Lowest level of a polyomino of 13 squares with free and hard walls

· · · · A ·
· · · · B ·
· · · C D E
· F G H I ·
J K L · M ·

In the union of these 13 unit squares, a particle has the energy ∫|∇ψ|² + ∮αψ², so that ∂ψ/∂n + αψ = 0 on the boundary. Here α = ∞ (hard, ψ = 0) along the left of AB, the right of AB and the top of A; and α = 0 (free, or Neumann) on every other wall. Bound the lowest eigenvalue λ, in the continuum. How does λ respond to a change of one wall?

Bounds are rounded outwards (lower ones down, upper ones up). Gaps come from the printed bounds.

Along a straight run of squares, the energy per unit probability is at least the lowest level of an interval with the same length and end coefficients.

direction | runs | length | α at the ends | level ≥
along x | A, B | 1 | ∞, ∞ | 9.8696
along x | CDE, JKL | 3 | 0, 0 | 0
along x | FGHI | 4 | 0, 0 | 0
along x | M | 1 | 0, 0 | 0
along y | ABDIM | 5 | 0, ∞ | 0.0986
along y | CH, FK, GL | 2 | 0, 0 | 0
along y | E, J | 1 | 0, 0 | 0

No square's two runs are cheaper than C's, so slicing gives only λ ≥ 0.

From above, try a piecewise bilinear ψ with these corner values:

 ·  ·  ·  ·  0  0  ·
 ·  ·  ·  ·  0  0  ·
 ·  ·  ·  5  0  0  2
 · 17 15  9  6  3  1
19 18 16 13  7  7  ·
19 18 17 16  7  7  ·

Summed over A to M, ∫|∇ψ|² = (0 + 0 + 250 + 144 + 22 + 30 + 168 + 168 + 60 + 6 + 16 + 52 + 0)/6 = 458/3 and ∫ψ² = (0 + 0 + 1024 + 252 + 88 + 9816 + 6402 + 2838 + 1218 + 12324 + 10720 + 8674 + 1764)/36 = 13780/9. So λ ≤ 687/6890 ≤ 0.09971.

Hersch's method gives each shared edge its own number p, and adds p∫ψ² over that edge to the energy on one side and −p∫ψ² on the other, which changes nothing in total. Each square then separates into intervals with these Robin coefficients at their ends (α at walls), and λ is at least the lowest square's level. The table gives each interval's two coefficients and its ground state, with rounded constants and coordinates measured within the square, and adds up the exact levels, each rounded down.

square | x ends: ground state | y ends: ground state | level ≥
A | (∞, ∞): sin(πx) | (−3.14, ∞): sinh(3.13(1−y)) | 9.8696 − 9.7843 = 0.0853
B | (∞, ∞): sin(πx) | (−3.13, 3.14): sinh(3.13(1−y) + 3.2) | 9.8696 − 9.7968 = 0.0728
C | (0, 0.59): cos(0.700x) | (−0.38, 0): cosh(0.658(1−y)) | 0.4902 − 0.4334 = 0.0568
D | (−0.59, −0.06): cosh(0.880(1−x) − 0.068) | (−0.36, 3.13): sin(0.911(1−y) + 0.28) | −0.7743 + 0.8303 = 0.0560
E | (0.06, 0): cos(0.243(1−x)) | (0, 0): 1 | 0.0588
F | (0, 0.11): cos(0.326x) | (−0.05, 0): cosh(0.225(1−y)) | 0.1060 − 0.0509 = 0.0551
G | (−0.11, 0.37): cos(0.449x + 0.24) | (−0.14, 0): cosh(0.383(1−y)) | 0.2015 − 0.1468 = 0.0547
H | (−0.37, 0.18): cosh(0.523(1−x) + 0.36) | (0, 0.38): cos(0.580y) | −0.2737 + 0.3364 = 0.0627
I | (−0.18, 0): cosh(0.437(1−x)) | (−0.06, 0.36): cos(0.503y + 0.12) | −0.1914 + 0.2526 = 0.0612
J | (0, 0.06): cos(0.243x) | (0, 0): 1 | 0.0588
K | (−0.06, 0.07): cos(0.0760x + 0.67) | (0, 0.05): cos(0.222y) | 0.0057 + 0.0491 = 0.0548
L | (−0.07, 0): cosh(0.268(1−x)) | (0, 0.14): cos(0.366y) | −0.0717 + 0.1337 = 0.0620
M | (0, 0): 1 | (0, 0.06): cos(0.243y) | 0.0588

Hence λ ≥ 0.0547, set by G. Subdividing tightens this. Each row below uses the optimal p on its grid for the lower bound, and Rayleigh–Ritz with piecewise biquadratic functions for the upper one. Graded parts grow as 1:3:5:… from both ends.

parts per side | numbers p | functions | lower | upper | gap/upper | time
1 | 14 | 66 | 0.0578 | 0.0818 | 29% | 9 ms
2 equal | 80 | 236 | 0.0617 | 0.0786 | 22% | 30 ms
4 graded | 368 | 888 | 0.0682 | 0.0755 | 9.7% | 50 ms
8 graded | 1568 | 3440 | 0.0712 | 0.0743 | 4.2% | 0.2 s
16 graded | 6464 | 13536 | 0.0725 | 0.0739 | 1.9% | 0.9 s

With a single wall changed, the same two methods give these enclosures of λ, for seven of the 18 walls.

wall | α | lower | upper
left of AB | ∞ → 0 | 0.0605 | 0.0617
top of A | ∞ → 0 | 0.0721 | 0.0740
right of AB | ∞ → 0 | 0.0646 | 0.0665
left of F | 0 → ∞ | 0.273 | 0.284
left of J | 0 → ∞ | 0.1920 | 0.1972
bottom of M | 0 → ∞ | 0.0916 | 0.0928
left of M | 0 → ∞ | 0.1017 | 0.1038